A particle in a wavy disc with the harmonics 1, 5 and 6

A hard wall follows (0.6ρ cos t, ρ sin t), with ρ = 1 + 0.2 cos t + 0.05 cos 5t + 0.05 cos 6t. Bound the lowest eigenvalue λ of the continuum −∇² inside.

Bounds, including those on the sums u and v, are rounded outwards (lower ones down, upper ones up). Percentages come from the printed bounds.

The area is 0.6135π, so Faber–Krahn gives λ ≥ 9.426. In polar coordinates, these two sums solve −∇²ψ = k²ψ exactly, for k = 3.23 and 3.36:

u = J₀(3.23r) + 0.56 J₁(3.23r) cos θ − 0.65 J₂(3.23r) cos 2θ + 0.15 J₃(3.23r) cos 3θ + 0.56 J₄(3.23r) cos 4θ + 1.7 J₅(3.23r) cos 5θ + 5 J₆(3.23r) cos 6θ
v = J₀(3.36r) + 0.57 J₁(3.36r) cos θ − 0.62 J₂(3.36r) cos 2θ + 0.13 J₃(3.36r) cos 3θ + 0.37 J₄(3.36r) cos 4θ + 1.3 J₅(3.36r) cos 5θ + 4.9 J₆(3.36r) cos 6θ

Along the part of the wall that symmetry doesn't repeat, with each term rounded to four decimals and left out if that gives zero:

t | r, θ | u on the wall | v on the wall
0° | 0.780, 0.0° | −0.0580 + 0.2757 − 0.2917 + 0.0330 + 0.0424 + 0.0343 + 0.0220 = 0.0577 | −0.1065 + 0.2650 − 0.2861 + 0.0311 + 0.0319 + 0.0312 + 0.0269 = −0.0065
15° | 0.766, 24.1° | −0.0347 + 0.2576 − 0.1918 + 0.0097 − 0.0043 − 0.0159 − 0.0162 = 0.0044 | −0.0836 + 0.2490 − 0.1885 + 0.0091 − 0.0033 − 0.0145 − 0.0197 = −0.0515
30° | 0.779, 43.9° | −0.0560 + 0.1990 − 0.0112 − 0.0219 − 0.0420 − 0.0263 − 0.0025 = 0.0391 | −0.1046 + 0.1915 − 0.0110 − 0.0206 − 0.0316 − 0.0239 − 0.0031 = −0.0033
45° | 0.912, 59.0° | −0.2412 + 0.1034 + 0.1483 − 0.0449 − 0.0390 + 0.0288 + 0.0514 = 0.0068 | −0.2812 + 0.0923 + 0.1419 − 0.0416 − 0.0290 + 0.0260 + 0.0622 = −0.0294
60° | 1.077, 70.9° | −0.3771 + 0.0268 + 0.2356 − 0.0485 + 0.0264 + 0.1329 + 0.0514 = 0.0475 | −0.3935 + 0.0164 + 0.2153 − 0.0439 + 0.0193 + 0.1183 + 0.0614 = −0.0067
75° | 1.076, 80.9° | −0.3767 + 0.0131 + 0.2849 − 0.0265 + 0.0903 + 0.0952 − 0.0708 = 0.0095 | −0.3933 + 0.0080 + 0.2604 − 0.0240 + 0.0661 + 0.0848 − 0.0847 = −0.0827
90° | 0.950, 90.0° | −0.2824 + 0.3162 + 0.0791 − 0.0642 = 0.0487 | −0.3181 + 0.3000 + 0.0587 − 0.0775 = −0.0369
105° | 0.880, 99.1° | −0.2027 − 0.0351 + 0.2965 + 0.0194 + 0.0504 − 0.0417 − 0.0246 = 0.0622 | −0.2456 − 0.0321 + 0.2857 + 0.0180 + 0.0376 − 0.0377 − 0.0299 = −0.0040
120° | 0.848, 109.1° | −0.1591 − 0.0788 + 0.2416 + 0.0330 + 0.0131 − 0.0493 + 0.0145 = 0.0150 | −0.2045 − 0.0734 + 0.2342 + 0.0308 + 0.0098 − 0.0447 + 0.0176 = −0.0302
135° | 0.737, 121.0° | 0.0124 − 0.1510 + 0.1309 + 0.0292 − 0.0195 − 0.0113 + 0.0160 = 0.0067 | −0.0368 − 0.1474 + 0.1292 + 0.0276 − 0.0147 − 0.0103 + 0.0196 = −0.0328
150° | 0.591, 136.1° | 0.2759 − 0.2344 − 0.0083 + 0.0115 − 0.0161 + 0.0075 − 0.0005 = 0.0356 | 0.2314 − 0.2372 − 0.0083 + 0.0110 − 0.0123 + 0.0069 − 0.0007 = −0.0092
165° | 0.504, 155.9° | 0.4397 − 0.2927 − 0.1145 − 0.0035 − 0.0010 + 0.0023 − 0.0015 = 0.0288 | 0.4020 − 0.3005 − 0.1159 − 0.0033 − 0.0007 + 0.0021 − 0.0018 = −0.0181
180° | 0.480, 180.0° | 0.4835 − 0.3161 − 0.1590 − 0.0100 + 0.0075 − 0.0036 + 0.0014 = 0.0037 | 0.4481 − 0.3255 − 0.1613 − 0.0096 + 0.0057 − 0.0033 + 0.0017 = −0.0442

A fine grid with a bound on the second derivative proves u ≥ 0.0035 and v ≤ −0.0014 on the whole wall. As v(0) = 1, a nodal domain of v lies inside, so λ ≤ 3.36² = 11.2896. If u were negative somewhere inside, that nodal domain would have the level 3.23², and so by Faber–Krahn an area of at least 0.5543π. For r ≤ 0.25, |Jₘ(x)| ≤ (x/2)ᵐ/m! gives u ≥ J₀(0.8075) − 0.282 > 0. The remaining area 0.551π is too small. So u is positive, and by Barta λ ≥ 3.23² = 10.4329. Linear programs for the coefficients, which must leave a margin for the gaps in the grid, give:

highest order | lower | upper | gap/upper | time
0 | 4.75 | none found | – | 0.2 s
1 | 5.6 | 14.0 | 60% | 0.4 s
2 | 9.3 | 12.1 | 23% | 0.4 s
4 | 9.8 | 11.7 | 16% | 0.5 s
7 | 10.62 | 11.16 | 4.8% | 0.8 s
11 | 10.77 | 10.97 | 1.8% | 1.2 s
17 | 10.827 | 10.917 | 0.82% | 1.7 s

The best lower bound, 10.827, beats Faber–Krahn by 15%.